Choosing moments to bound the energy of the anion of 1,3,5-trimethylenebenzene in the Hubbard model

The neutral parent is C₉H₉, with the SMILES [CH2]c1cc([CH2])cc([CH2])c1. Its nine carbons, numbered in that order, have one π orbital each, and the nine bonds are 1–2–3–4–5, 6–7–8, 2–9, 4–6 and 7–9. The Hamiltonian is H = −t Σ hᵢⱼ + U Σ nᵢ↑nᵢ↓, where hᵢⱼ = Σσ (c†ᵢσ cⱼσ + h.c.) hops along a bond. Here t = 1 and U = 6, so energies are in units of t.

E₀ is the lowest energy of this finite lattice model with 10 π electrons. Which of 11 families of constraints raise a lower bound on it most cheaply?

Bounds are rounded outwards (lower ones down, upper ones up), and in the table of candidates, shares between 1.5% and 2% are rounded down. Unless stated otherwise, gaps and percentages come from the printed numbers.

The Hückel levels are ±2.236, ±1.414 (twice) and 0 (three times), so 10 free electrons leave an open shell, with four in the three orbitals at 0, at a total of −10.13. With the interaction, the best determinant found, with Sᶻ = 1, gives E₀ ≤ 2.165, and a Lanczos vector of spin 0 over 15,876 determinants gives E₀ ≤ 1.036. Their difference, 1.129, serves as the correlation energy.

A ground state makes the matrix ⟨A†B⟩ positive semidefinite for A, B in any list of operators, and has ⟨A†(Σnᵢ − 10)⟩ = 0, so the least ⟨H⟩ under these conditions is a lower bound. The first list has 1, cᵢσ, nᵢ, nᵢ↑nᵢ↓, cᵢ↑cᵢ↓, the spins Sᵢ and their adjoints. Averaging over spin rotations and the six permutations of the atoms that preserve H leaves 66 unknown moments, and the bound is −4.129. No state has the optimal moments found. They make atom 2 empty, single and double with probabilities p₀ = 0.0000, p₁ = 0.9998 and p₂ = 0.0002, for which Cauchy–Schwarz limits √(⟨h₁₂⟩² + ⟨h₂₃⟩² + ⟨h₂₉⟩²) to √(8p₁)(√p₀ + √p₂) = 0.04, yet they have √(1.241² + 1.068² + 1.068²) = 1.95.

At atom 2 the equations of motion are
  [c₂↑, H] = −c₁↑ − c₃↑ − c₉↑ + 6n₂↓c₂↑,
  [n₂↓c₂↑, H] = 6n₂↓c₂↑ − (n₂↓c₁↑ − S⁻₂c₁↓ + c†₁↓c₂↑c₂↓) − (n₂↓c₃↑ − S⁻₂c₃↓ + c†₃↓c₂↑c₂↓) − (n₂↓c₉↑ − S⁻₂c₉↓ + c†₉↓c₂↑c₂↓).
They suggest some of these 11 candidates, each taken together with adjoints, spin-rotated images and i ↔ j:
- Hubbard operators: nᵢ↓cᵢ↑ on the 9 atoms
- bond hops: c†ᵢσ cⱼσ′ on the 9 bonds
- spin-dressed electrons: Sᶻᵢcⱼ↑ + S⁻ᵢcⱼ↓ on the 9 bonds
- charge-dressed electrons: nᵢcⱼ↑ on the 9 bonds
- pair-dressed holes: c†ⱼ↓cᵢ↑cᵢ↓ on the 9 bonds
- exchange operators: Sᵢ·Sⱼ on the 9 bonds
- spin-dressed Hubbard operators: Sᶻᵢ(nⱼ↓ − ½)cⱼ↑ + S⁻ᵢ(nⱼ↑ − ½)cⱼ↓ on the 9 bonds
- distant hops: c†ᵢσ cₖσ′ on the 12 pairs i, k two bonds apart
- distant pairs: cᵢσ cₖσ′ on the 12 pairs i, k two bonds apart
- three-site operators: the spin-½ parts of c†cc, one factor per atom, on the 12 connected triples
- four-site density matrices: ρ ⪰ 0 on the 15 connected sets of four

Each round tries every candidate left. The table gives the share of the remaining gap that it closes, and in brackets the moments that it adds. Of those that close at least 2% and a third of the round's largest share, the best per added moment is kept. A row ends when its family is kept. We stop after five rounds. Figures for sets whose bounds aren't printed use unrounded values.

candidate | round 1 | round 2 | round 3 | round 4 | round 5
Hubbard operators | 72% (24)
bond hops | 63% (66) | 4% (62) | 3% (55) | 1.6% (17) | 0.2% (13)
spin-dressed electrons | 0% (55) | 48% (71)
charge-dressed electrons | 37% (55) | 13% (71) | 9% (104) | 19% (190)
pair-dressed holes | 43% (52) | 4% (70) | 5% (103) | 8% (194) | 23% (222)
exchange operators | 0% (30) | 0% (30) | <0.1% (30) | <0.1% (26) | 0% (26)
spin-dressed Hubbard operators | 0% (63) | 12% (71) | 21% (95) | 22% (240) | 18% (276)
distant hops | 0% (96) | 0% (92) | 7% (82) | 0.3% (57) | 0% (53)
distant pairs | 0% (49) | 0% (45) | 7% (45) | 0.4% (28) | <0.1% (28)
three-site operators | 0% (399) | 5% (478) | 22% (624)
four-site density matrices | 93% (2021) | 79% (2002) | 64% (1953) | 57% (1758) | 50% (1708)

round | added | moments | largest block | seconds for the kept set | E₀ ≥ | gap/correlation energy
1 | Hubbard operators | 90 | 12 | 0.1 | −0.404 | 128%
2 | spin-dressed electrons | 161 | 22 | 0.2 | 0.290 | 66%
3 | three-site operators | 785 | 58 | 6.7 | 0.454 | 52%
4 | charge-dressed electrons | 975 | 68 | 9.5 | 0.563 | 42%
5 | pair-dressed holes | 1197 | 78 | 14 | 0.673 | 32%

The spin-dressed electrons work together with the Hubbard operators: they raise the bound by under 0.001 in round 1, but by 0.694 in round 2. Once the Hubbard operators are in, the gain from four-site density matrices falls from 4.803 to 1.136. Leaving one family out of the final set multiplies its gap by 1.66 (Hubbard operators), 2.0 (spin-dressed electrons), 1.57 (three-site operators), 1.47 (charge-dressed electrons) and 1.30 (pair-dressed holes).

Here are some uncertified moments of the optima found, beside the symmetry-averaged trial state's. Spin correlations are left out where the energy needn't fix them yet.

moment | round 1 | round 2 | round 5 | trial state
⟨n₁⟩ | 1.059 | 1.063 | 1.066 | 1.058
⟨n₂⟩ | 1.166 | 1.147 | 1.133 | 1.132
⟨n₃⟩ | 1.108 | 1.123 | 1.135 | 1.144
⟨n₁↑n₁↓⟩ | 0.077 | 0.085 | 0.088 | 0.079
⟨n₂↑n₂↓⟩ | 0.217 | 0.200 | 0.193 | 0.194
⟨n₃↑n₃↓⟩ | 0.135 | 0.158 | 0.174 | 0.183
⟨h₁₂⟩ | 0.969 | 0.874 | 0.803 | 0.764
⟨h₂₃⟩ | 0.870 | 0.844 | 0.850 | 0.814
⟨S₁·S₂⟩ | – | −0.343 | −0.288 | −0.275
⟨S₂·S₃⟩ | – | −0.262 | −0.223 | −0.209

The mean occupations per one-electron orbital, each rounded on its own, are:

level | round 1 | round 2 | round 5 | trial state
−2.236 | 2.000 | 1.866 | 1.810 | 1.778
−1.414 | 1.845 | 1.808 | 1.796 | 1.763
0.000 | 1.108 | 1.174 | 1.198 | 1.196
1.414 | 0.392 | 0.381 | 0.380 | 0.422
2.236 | 0.202 | 0.235 | 0.243 | 0.264

With the multipliers checked in interval arithmetic, the families kept give 0.673 ≤ E₀ ≤ 1.036. For other values of U, here is the bracket with the first list and Hubbard operators, and the share of it that one more family closes. Families that would need 1800 moments or more in the original model are left out.

U | 1 | 2 | 4 | 8 | 16
E₀ ≤ | −7.668 | −5.508 | −1.916 | 3.631 | 12.667
E₀ ≥ | −8.107 | −6.271 | −3.118 | 2.075 | 11.012
bond hops | 10% | 7% | 5% | 3% | 1%
spin-dressed electrons | 56% | 51% | 48% | 49% | 50%
charge-dressed electrons | 10% | 9% | 11% | 16% | 30%
pair-dressed holes | 9% | 7% | 4% | 3% | 2%
exchange operators | 0% | 0% | 0% | 0% | 0%
spin-dressed Hubbard operators | 2% | 4% | 8% | 15% | 24%
distant hops | 0% | 0% | 0% | 0% | 0%
distant pairs | 0% | 0% | 0% | 0% | 0%
three-site operators | 11% | 9% | 6% | 4% | 3%